Weighted clusters for the spin-1/2 Heisenberg model on the pendant-spin triakis triangular lattice, J = (1, 1, 1, 1)

Spins 1/2 sit on the infinite triakis triangular lattice with one extra site hanging from every site. Its 2D cell has six sites (A, B1, B2, C, D1, D2), and A(1,0) is A shifted by (1,0) cells. Each cell's twelve bonds form four symmetry classes:
class 1, J₁ = 1: A–A(1,0), A–A(0,1), A–A(1,−1) (making a connected net)
class 2, J₂ = 1: A–B1, A–B1(−1,0), A–B1(0,−1), A–B2, A–B2(1,0), A–B2(0,1) (making a connected net)
class 3, J₃ = 1: A–C (to the pendant sites, making dimers)
class 4, J₄ = 1: B1–D1, B2–D2 (to the pendant sites, making dimers)
H = Σ J Sᵢ·Sⱼ counts each bond once, with ħ = 1. Bound the ground-state energy per site, e.

Bounds are rounded outwards (lower ones down, upper ones up). Unless stated otherwise, gaps and percentages come from the printed numbers.

Let c₁, c₂, c₃, c₄ be the means of ⟨S·S⟩ over each class. Then e = 0.5 c₁ + c₂ + (1/6)c₃ + (1/3)c₄. Adding angular momenta shows 2c₁ + c₃ ≥ −5/4 on a three-arm star (A, C, A(1,0), A(−1,0)), 3c₂ + c₄ ≥ −3/2 on a four-arm star (B1, A, D1, A(1,0), A(0,1)) and 6c₁ + c₃ ≥ −9/4 on a seven-arm star (A, C, A(1,0), A(−1,0), A(0,1), A(0,−1), A(1,−1), A(−1,1)). Multiplying by 0.125, 1/3 and 1/24 and summing gives e ≥ −0.7500.

Any state bounds e from above. These repeat a unit along the given cell vectors, perhaps with commuting or disjoint gates on top, so that interval arithmetic can evaluate them on the infinite lattice.
optimized unit | repeated by | e ≤
twelve unentangled spins | (1,0) (1,−2) | −0.2708
twelve spins with 24 commuting gates exp(−iθSᶻSᶻ), one a bond, in local axes | (1,0) (1,−2) | −0.4122
one 12-site cluster | (1,0) (1,−2) | −0.4266
one 16-site and one 2-site cluster joined by two 4-site gates | (1,0) (1,−3) | −0.4337

For Anderson's cluster bound, spread one cell's total couplings, 3 for c₁, 6 for c₂, 1 for c₃ and 2 for c₄, over the matching terms in a cluster, to make an operator W. Averaged over its symmetry copies, ⟨W⟩ = 6e in the ground state, so e ≥ λ/6 for its lowest eigenvalue λ. The weights can be tuned, and other terms added with weights that cancel over equivalent places, since neither changes that average. These are five of 14 clusters tried with tuned weights, each the best trade-off of bound and simplicity in its size range, except III, picked as a weaker contrast:
I, a class-2 bond with six of its 13 neighbours: A, B1, C, D1, A(1,0), A(0,1), B2(1,0), B2(0,1)
II, a class-2 bond with eight of its 13 neighbours: A, B1, C, D1, A(1,0), A(0,1), B2(1,0), B2(0,1), A(1,−1), A(−1,1)
III, B1 with its four neighbours and six further sites: B1, D1, A, A(1,0), A(0,1), A(1,1), A(1,−1), A(−1,1), C(1,1), C(1,−1), C(−1,1)
IV, a class-2 bond with eleven of its 13 neighbours: A, B1, C, B2, A(1,0), A(0,1), A(−1,0), A(0,−1), A(1,−1), A(−1,1), B2(1,0), B2(0,1), D1
V, a class-2 bond with its 13 neighbours and one further site: A, B1, C, B2, A(1,0), A(0,1), A(−1,0), A(0,−1), A(1,−1), A(−1,1), B2(1,0), B2(0,1), D1, B1(−1,0), B1(0,−1), D2

The table has certified lower bounds on e, with the number of free weights in brackets. The gap is from a row's best bound to the best trial state's energy, relative to that energy's magnitude, 0.4337.
cluster | sites | bonds by class | equal weights | tuned weights | added pair terms | added four-site terms | gap | seconds
I | 8 | 3+7+1+1 | −0.6310 | −0.5232 (4) | −0.5215 (6) | −0.5170 (28) | 19% | 0.2
II | 10 | 7+9+1+1 | −0.6108 | −0.5077 (7) | −0.5060 (11) | −0.5011 (88) | 16% | 2
III | 11 | 9+3+3+1 | −0.6455 | −0.5521 (1) | none free | none free | 27% | 0.2
IV | 13 | 12+12+1+1 | −0.6390 | −0.5022 (12) | −0.4987 (27) | not run | 15% | 4
V | 16 | 12+18+1+2 | −0.5938 | −0.4905 (7) | −0.4821 (19) | not run | 11% | 25
On V, tuned weights close 65% of the gap from −0.5938 and added pair terms 5.2%. The 10 sites of II beat the 11 of III by 0.051.

Number the sites of V from 1 to 16. Each row's terms share its weight evenly.
for | terms | equal weight | mean in a ground state of that W | tuned weight
c₁ | 1–5, 1–6, 1–7, 1–8 | 1 | 0.016 | 1.87
c₁ | 1–9, 1–10 | 0.5 | 0.028 | 0.66
c₁ | 5–6, 7–8 | 0.5 | −0.460 | 0.3
c₁ | 5–9, 6–10, 7–10, 8–9 | 1 | 0.137 | 0.17
c₂ | 1–2, 1–4 | 2/3 | −0.072 | 1.97
c₂ | 1–11, 1–12, 1–14, 1–15 | 4/3 | −0.032 | 1.25
c₂ | 2–5, 2–6, 4–7, 4–8 | 4/3 | −0.043 | 2.25
c₂ | 5–11, 6–12, 7–14, 8–15 | 4/3 | −0.416 | 0.28
c₂ | 9–11, 9–15, 10–12, 10–14 | 4/3 | −0.450 | 0.25
c₃ | 1–3 | 1 | −0.732 | 1
c₄ | 2–13, 4–16 | 2 | −0.732 | 2
Equal weights let c₂ be −0.450 on 9–11 but −0.032 on the equivalent 1–11. Tuning gives these two terms the weights 0.063 and 0.31, and both means become −0.142 in a mixture of the tuned W's lowest states. For total Sᶻ = 1, 2, 3, 4, 5, W's lowest levels are −2.9442, −2.9442, −2.9442, −2.9407, −2.9407, and no other sector goes below the least of them. With these rounded weights, interval Cholesky factorization proves W ≥ −2.9443, so e ≥ −0.4908. The table's −0.4905 comes from a separate certificate, with the weights tuned to seven decimals.

That optimum still tells apart operators that the lattice makes equivalent. Added terms equalize the sets (a), (b) and (c) in turn, each the best of up to four tried, using five of the twelve further free weights.
set | added terms | mean just before its turn | weight
(a) | S·S on 2–11, 2–12, 4–14, 4–15 | 0.069 | −0.146
(a) | S·S on 11–15, 12–14 | 0.167 | 0.146
(b) | S·S on 2–9, 2–10, 4–9, 4–10 | 0.019 | −0.194
(b) | S·S on 5–12, 6–11, 7–15, 8–14 | 0.064 | 0.026
(b) | S·S on 5–15, 6–14, 7–12, 8–11 | 0.161 | 0.168
(c) | S·S on 2–7, 2–8, 4–5, 4–6 | −0.005 | −0.109
(c) | S·S on 5–14, 6–15, 7–11, 8–12 | 0.084 | 0.066
(c) | S·S on 9–12, 9–14, 10–11, 10–15 | 0.045 | 0.043
The eleven earlier weights are now 1.92, 0.619, 0.315, 0.146, 1.885, 1.394, 2.234, 0.2, 0.287, 1, 2. With this rounding, W ≥ −2.9209, so e ≥ −0.4869, a gain of 0.0039. With unrounded weights, the three steps bring 25%, 54% and 21% of the gain. The table's −0.4821 comes from a separate certificate, with all 19 free weights tuned to seven decimals.

The best lower bound is the table's entry for V with added pair terms, whose certificate isn't printed. So −0.4821 ≤ e ≤ −0.4337, which is 0.1629 to 0.2113 below the unentangled state's −0.2708.
uncertified mean | optimum of cluster V | best trial state | difference × coefficient in e
c₁ | −0.0914 | 0.0064 | 0.0489
c₂ | −0.1316 | −0.1259 | 0.0057
c₃ | −0.5289 | −0.5826 | −0.0090
c₄ | −0.6496 | −0.6419 | 0.0026
The last column adds up to 0.0482, which differs from cluster V's gap of 0.0484 owing to rounding.

Retuning cluster IV, without added terms, at other values of J₃ gives these bounds, beside its uncertified means:
J₃ | e ≥ | c₁ | c₂ | c₃ | c₄
0.25 | −0.4428 | −0.12 | −0.18 | −0.33 | −0.58
0.5 | −0.4594 | −0.10 | −0.18 | −0.45 | −0.59
0.75 | −0.4797 | −0.08 | −0.17 | −0.52 | −0.61
1.25 | −0.5260 | −0.07 | −0.16 | −0.58 | −0.63
1.5 | −0.5508 | −0.06 | −0.15 | −0.61 | −0.64
2 | −0.6026 | −0.06 | −0.14 | −0.63 | −0.66
Used as a trial state at another J₃, the original ground state has energy e + ((1/6)c₃)(J₃ − 1), which can't be below that row's bound. Since e ≤ −0.4337, J₃ = 0.25 gives c₃ ≤ (−0.4428 + 0.4337)/(−0.125) ≤ 0.073.